Density-matrix bounds for borylacetylene (H₂BCCH) as the B–C2 bond stretches, (8e, 9o)

The model geometry is planar C2v, with these bond lengths in Å: C1–C2 1.22; B–C2 1.51; C1–H1 1.07; B–H2, B–H3 1.20. Angles: C2–C1–H1 180°, C1–C2–B 180°, H2–B–C2 120°. From there B–C2 is set to r = 1.3, 1.51, 1.8, 2.2, 2.6, 3 and 3.8 Å, the pieces moving rigidly. At each point H is the Coulomb Hamiltonian of 8 electrons in the 9 natural orbitals of a ¹A₁ CASSCF/cc-pVDZ solution, with 6 inner orbitals (5 a₁, 1 b₂) kept full. This finite model is defined by its integrals in double precision, and its lower bounds say nothing about the continuum.

Orbitals at 1.51 Å (C2v labels; main atomic weights; outer means beyond the valence shells):
1 (a₁): σ(C1–C2, B–C2); C2 2s 48%, C1 2p 20%, B 2p 16%
2 (a₁): σ(C1–C2, B–C2); C2 2p 57%, B 2p 16%
3 (b₂): in-plane π(C1–C2); C1 2p 53%, C2 2p 46%
4 (b₁): π(C1–C2); C2 2p 51%, C1 2p 43%
5 (b₁): π*(C1–C2); C1 2p 56%, C2 2p 38%
6 (b₂): in-plane π*(C1–C2); C2 2p 51%, C1 2p 46%
7 (a₁): σ*(C1–C2, B–C2); C2 2s 47%, C1 2s 22%
8 (a₁): σ*(C1–C2, B–C2); C2 2p 36%, B 2p 21%, B 2s 18%
9 (b₁): partly outer

E(r) is H's lowest singlet eigenvalue, in millihartree (mEh) from −102.093 hartree. The correlation energy will mean its depth below the restricted Hartree–Fock solution of H that is reached from Φ, the closed-shell determinant of these orbitals with most weight in that state. How do the lower bounds hold up along this path, and do MP2 or coupled cluster fall below them?

Energy bounds are rounded outwards (lower ones down, upper ones up), and MP2, CCSD and CCSD(T) energies towards E. The bounds' gaps, and the percentages that follow, come from the printed numbers.

⟨H⟩ is linear in the one- and two-electron density matrices (the moments), so its minimum under conditions that every state obeys is a lower bound, here certified in interval arithmetic. The minimizing moments are called the optimum. With annihilators a, occupations n = a†a and their total N, ⟨B†B⟩ ≥ 0 for any linear combination B of monomials aa (D), a†a† (Q) or a†a (G). For aaa (T1) or a†aa (T2), the three-electron terms cancel in ⟨B†B + BB†⟩ ≥ 0. The moments are spin-invariant, and obey the sum rules ⟨X(N − 8)⟩ = ⟨XS_z⟩ = 0 for X = 1 or a†a.

Full CI gives the trial state Ψ (¹A₁), which is numerically exact, so the gaps below are the lower bounds' own slack.
r | natural occupations | weight of Φ | correlation energy | E ≤
1.3 Å | 1.99 1.98 1.94 1.93 0.07 0.06 0.02 0.01 0.01 | 0.92 | 128 | −86.630
1.51 Å | 1.98 1.98 1.94 1.93 0.06 0.06 0.02 0.01 0.01 | 0.92 | 133 | −132.720
1.8 Å | 1.98 1.97 1.94 1.93 0.06 0.06 0.03 0.02 0.01 | 0.91 | 139 | −111.962
2.2 Å | 1.98 1.93 1.93 1.93 0.07 0.07 0.06 0.02 0.01 | 0.89 | 150 | −48.546
2.6 Å | 1.98 1.93 1.93 1.86 0.14 0.07 0.07 0.02 0.01 | 0.86 | 164 | 7.284
3 Å | 1.98 1.93 1.92 1.72 0.28 0.07 0.07 0.02 0.00 | 0.79 | 186 | 45.584
3.8 Å | 1.98 1.92 1.92 1.31 0.70 0.08 0.08 0.02 0.00 | 0.59 | 250 | 75.012

Lower bounds, with each gap as a share of the correlation energy:
r | DQ | DQG | DQG+T1 | DQG+T1+T2
1.3 Å | −727 (500%) | −107.4 (16%) | −95.76 (7.1%) | −87.634 (0.78%)
1.51 Å | −817 (514%) | −154.9 (17%) | −141.97 (7.0%) | −133.802 (0.81%)
1.8 Å | −866 (542%) | −135.4 (17%) | −121.43 (6.8%) | −113.142 (0.85%)
2.2 Å | −896 (565%) | −73.4 (17%) | −58.86 (6.9%) | −49.860 (0.88%)
2.6 Å | −925 (568%) | −19.4 (16%) | −4.40 (7.1%) | 5.790 (0.91%)
3 Å | −969 (545%) | 15.9 (16%) | 32.29 (7.1%) | 43.891 (0.91%)
3.8 Å | −1006 (432%) | 41.4 (13%) | 60.06 (6.0%) | 73.147 (0.75%)
mean seconds | 0.3 | 0.6 | 1.4 | 9.3

Next is the DQG optimum, uncertified. An eigenvalue is the least value of a condition's mean square over B with coefficients of norm 1 (– if above −10⁻⁵). At 3.8 Å another singlet is so close that the optimum may resemble a mixture of states.
r | DQG gap | largest difference from Ψ's occupations | T1 eigenvalue | T2 eigenvalue | gap closed by T1
1.3 Å | 20.77 | 0.014 | −0.0084 | −0.012 | 56%
1.51 Å | 22.18 | 0.015 | −0.0091 | −0.014 | 58%
1.8 Å | 23.438 | 0.017 | −0.012 | −0.016 | 60%
2.2 Å | 24.854 | 0.019 | −0.012 | −0.017 | 59%
2.6 Å | 26.684 | 0.025 | −0.015 | −0.019 | 56%
3 Å | 29.684 | 0.059 | −0.020 | −0.025 | 55%
3.8 Å | 33.612 | 0.088 | −0.028 | −0.031 | 56%

At 1.51 Å, Ψ has the leading weights |222200000⟩ 0.918, |221111000⟩ 0.018, |222020000⟩ 0.016 (digits are occupations of that point's natural orbitals, in order). The DQG optimum violates T1, for example on orbitals 1, 2 [σ(C1–C2, B–C2)] and 7 [σ*(C1–C2, B–C2)]. Take B₁ = a₂↓a₂↑a₁↑ and B₂ = a₇↓a₇↑a₁↑ (braces are anticommutators).
rounded mean of | Ψ | DQG
{B₁†, B₁} = n₁↑n₂↑n₂↓ + (1−n₁↑)(1−n₂↑)(1−n₂↓) = 1 − n₁↑ − n₂↑ − n₂↓ + n₁↑n₂↑ + n₁↑n₂↓ + n₂↑n₂↓ | 0.9758 | 0.9851
{B₂†, B₂} = n₁↑n₇↑n₇↓ + (1−n₁↑)(1−n₇↑)(1−n₇↓) | 0.0033 | −0.0003
{B₁†, B₂} = [n₁↑ + (1−n₁↑)]a†₂↑a†₂↓a₇↓a₇↑ = a†₂↑a†₂↓a₇↓a₇↑ | −0.0306 | −0.0508
The last column's −0.0003 for B₂ is already impossible, and the cross term makes it worse. For B = B₁ + 12B₂, ⟨B†B + BB†⟩ = 0.9851 − 144×0.0003 − 24×0.0508 = −0.2773, against 0.7166 in Ψ. Alone, this 2×2 block gains next to nothing.

That optimum also violates T2, for example on orbitals 3 [in-plane π(C1–C2)], 4 [π(C1–C2)], 5 [π*(C1–C2)], 6 [in-plane π*(C1–C2)] and 9 [partly outer]. Take B₁ = a†₃↓a₉↑a₅↑ and B₂ = a†₆↓a₉↑a₄↑.
rounded mean of | Ψ | DQG
{B₁†, B₁} = (1−n₃↓)n₅↑n₉↑ + n₃↓(1−n₅↑)(1−n₉↑) = n₃↓ − n₃↓n₅↑ − n₃↓n₉↑ + n₅↑n₉↑ | 0.940 | 0.935
{B₂†, B₂} = n₄↑(1−n₆↓)n₉↑ + (1−n₄↑)n₆↓(1−n₉↑) | 0.009 | 0.006
{B₁†, B₂} = [n₉↑ + (1−n₉↑)]a†₅↑a†₆↓a₄↑a₃↓ = a†₅↑a†₆↓a₄↑a₃↓ | −0.080 | −0.093
In the last column the cross term's size exceeds the Cauchy–Schwarz limit √(0.935×0.006) = 0.075. For B = B₁ + 8B₂, ⟨B†B + BB†⟩ = 0.935 + 64×0.006 − 16×0.093 = −0.169, against 0.236 in Ψ. Alone, this 2×2 block gains next to nothing.

At 3.8 Å, where the DQG gap is largest in mEh, Ψ has the leading weights |222200000⟩ 0.592, |222020000⟩ 0.308, |211201100⟩ 0.012. The DQG optimum violates T1, for example on orbitals 3 [π(C1–C2)] and 7 [π*(C1–C2)]. For B = a₇↑a₃↓a₃↑, {B†, B} = n₃↑n₃↓n₇↑ + (1−n₃↑)(1−n₃↓)(1−n₇↑) = 1 − n₃↑ − n₃↓ − n₇↑ + n₃↑n₃↓ + n₃↑n₇↑ + n₃↓n₇↑ has the mean 0.002 in Ψ, but −0.015 in that optimum. Alone, this inequality gives E ≥ 41.9, closing 1.5% of the gap.

That optimum also violates T2, for example on orbitals 2 [in-plane π(C1–C2)], 4 [σ(B–C2)] and 5 [σ*(B–C2)]. For B = a†₂↓a₅↑a₄↑, {B†, B} = (1−n₂↓)n₄↑n₅↑ + n₂↓(1−n₄↑)(1−n₅↑) = n₂↓ − n₂↓n₄↑ − n₂↓n₅↑ + n₄↑n₅↑ has the mean 0.006 in Ψ, but −0.012 in that optimum. Alone, this inequality gives E ≥ 41.8, closing 1.2% of the gap.

MP2, CCSD (iterated from the CISD amplitudes) and CCSD(T) are floating-point values for the same H, on the restricted Hartree–Fock solution that Φ relaxes to. A value below a lower bound is marked with the first rung that shows it. Unmarked values lie above E.
r | HOMO–LUMO gap (hartree) | MP2 | CCSD | CCSD(T)
1.3 Å | 0.61 | −73.7 | −84.2 | −85.40
1.51 Å | 0.63 | −119.8 | −130.4 | −131.45
1.8 Å | 0.66 | −97.6 | −109.6 | −110.68
2.2 Å | 0.61 | −30.6 | −46.0 | −47.23
2.6 Å | 0.46 | 31.6 | 10.4 | 8.60
3 Å | 0.36 | 80.9 | 49.7 | 46.28
3.8 Å | 0.24 | 139.6 | 81.1 | 65.3 < DQG+T1+T2
CCSD(T) is below this H's exact energy at 3.8 Å, by at least 73.147 − 65.3 = 7.847 mEh (3.1% of the correlation energy).

One point's lower bound and another's upper bound enclose E(3.8 Å) − E(1.51 Å), which the trial energies put at 207.732.
conditions | at least | at most | width over that
DQG | 41.4 − (−132.720) = 174.12 | 75.012 − (−154.9) = 229.912 | 27%
DQG+T1 | 60.06 − (−132.720) = 192.78 | 75.012 − (−141.97) = 216.982 | 12%
DQG+T1+T2 | 73.147 − (−132.720) = 205.867 | 75.012 − (−133.802) = 208.814 | 1.4%
DQG+T1 proves that 1.51 Å is the lowest of these points in this orbital space, whereas DQG cannot rule out 1.8 Å.